A one-dimensional complex ABC with contact forces

The real line holds one particle A of mass 5 and charge −1, one particle B of mass 1 and charge −1 and one particle C of mass 1 and charge 6. H = Σpᵢ²/2mᵢ + Σgᵢⱼδ(xᵢ − xⱼ) over three pairs (ħ = 1), with the charges' products g(AB) = 1, g(AC) = −6 and g(BC) = −6. Is ABC stable, and where is the bottom E of its spectrum?

Decimal bounds, including those on the margin of stability, are rounded outwards (lower ones down, upper ones up). Percentages come from the printed bounds.

A pair of reduced mass μ has the cusp exp(−κ|x|), with κ = −μg: κ(AB) = −1 × 5/6 = −5/6, κ(AC) = 6 × 5/6 = 5 and κ(BC) = 6 × 1/2 = 3. So AC is bound at −½ × 5 × 6 = −15 and BC is bound at −½ × 3 × 6 = −9.

Hall–Post: the internal kinetic energy is the sum of the pairs' relative ones with weights (mᵢ + mⱼ)/7, and each weight divides that pair's energy. Dropping the AB repulsion leaves E ≥ −15/(6/7) − 9/(2/7) = −49.

Barta: E is at least the least Hψ/ψ of any positive ψ. The product ψ of the three cusps cancels every δ, and decays in each gap at the rate a = Σκ of the pairs spanning it. With vᵢ = −∂ᵢ ln ψ/mᵢ, the three orderings up to reflection have
ordering | a | v | Hψ/ψ = −Σ½mv² | probability
ABC | 25/6, 8 | −5/6, −23/6, 8 | −125/72 − 529/72 − 32 = −493/12 | 13/86
ACB | 25/6, 13/6 | −5/6, 2, 13/6 | −125/72 − 2 − 169/72 = −73/12 | 24/43
BAC | 13/6, 8 | −13/6, −7/6, 8 | −169/72 − 245/72 − 32 = −151/4 | 25/86
The least value, in ABC, proves E ≥ −493/12 ≥ −41.0834. The probabilities go as 1/Πa, and averaging gives E ≤ −10619/516 ≤ −20.5794.

The v need not be a gradient. Squaring ∂ᵢ + mᵢvᵢ proves E ≥ −max Σ½mv² whenever the separation speeds of two neighbours, before and after their exchange, add up to at least −2g: −2 for AB, 12 for AC and 12 for BC. The optimum rounds to this, with v reversed and negated in mirror images.
ordering | v | Σ½mv²
ABC | −0.53, −3.44, 6.1 | 25.22405
ACB | −1.65, 2.88, 5.34 | 25.21125
BAC | −1.85, −0.94, 6.53 | 25.2407
In BAC, for instance, BA has 0.91 − 2.91 = −2 with ABC and AC has 7.47 + 4.53 = 12 with BCA. Hence E ≥ −25.2407.

For an upper bound, let the rate in a gap depend freely on the two groups that it separates: a = 5.7 for A–BC, 3.3 for B–AC and 7.2 for C–AB.
ordering | probability | v | Σ½mv² | contacts Σga
ABC | 0.2037 | −1.14, −1.5, 7.2 | 30.29 | 5.7 − 43.2 = −37.5
ACB | 0.4444 | −1.14, 2.4, 3.3 | 11.57 | −34.2 − 19.8 = −54
BAC | 0.3519 | −3.3, −0.78, 7.2 | 32.89 | 3.3 − 43.2 = −39.9
The unrounded entries give E ≤ −22.7917, and sums of 3, 8 and 24 such functions give −23.1685, −23.4498 and −23.5012 (0.74 s).

Against E ≤ −23.5012, relative gaps are 108% for Hall–Post, 75% for Barta and 7.3% for the unrounded v, whose bound is −25.2267 (9 ms). Dropping the AB repulsion lowers that to −27.051. Uncertified, the optimum's multipliers (and the trial state) give probability 0.319 (0.403) to ACB, 0.402 (0.380) to BAC and 0.279 (0.217) to ABC, while ⟨δ⟩ is 1.48 (2.16) for AB, 5.25 (5.11) for AC and 3.41 (3.09) for BC.

Thresholds are −15 for B + AC, −9 for A + BC and 0 for C + AB. So ABC is stable, by at least 8.5012 and at most 10.2267, against B + AC.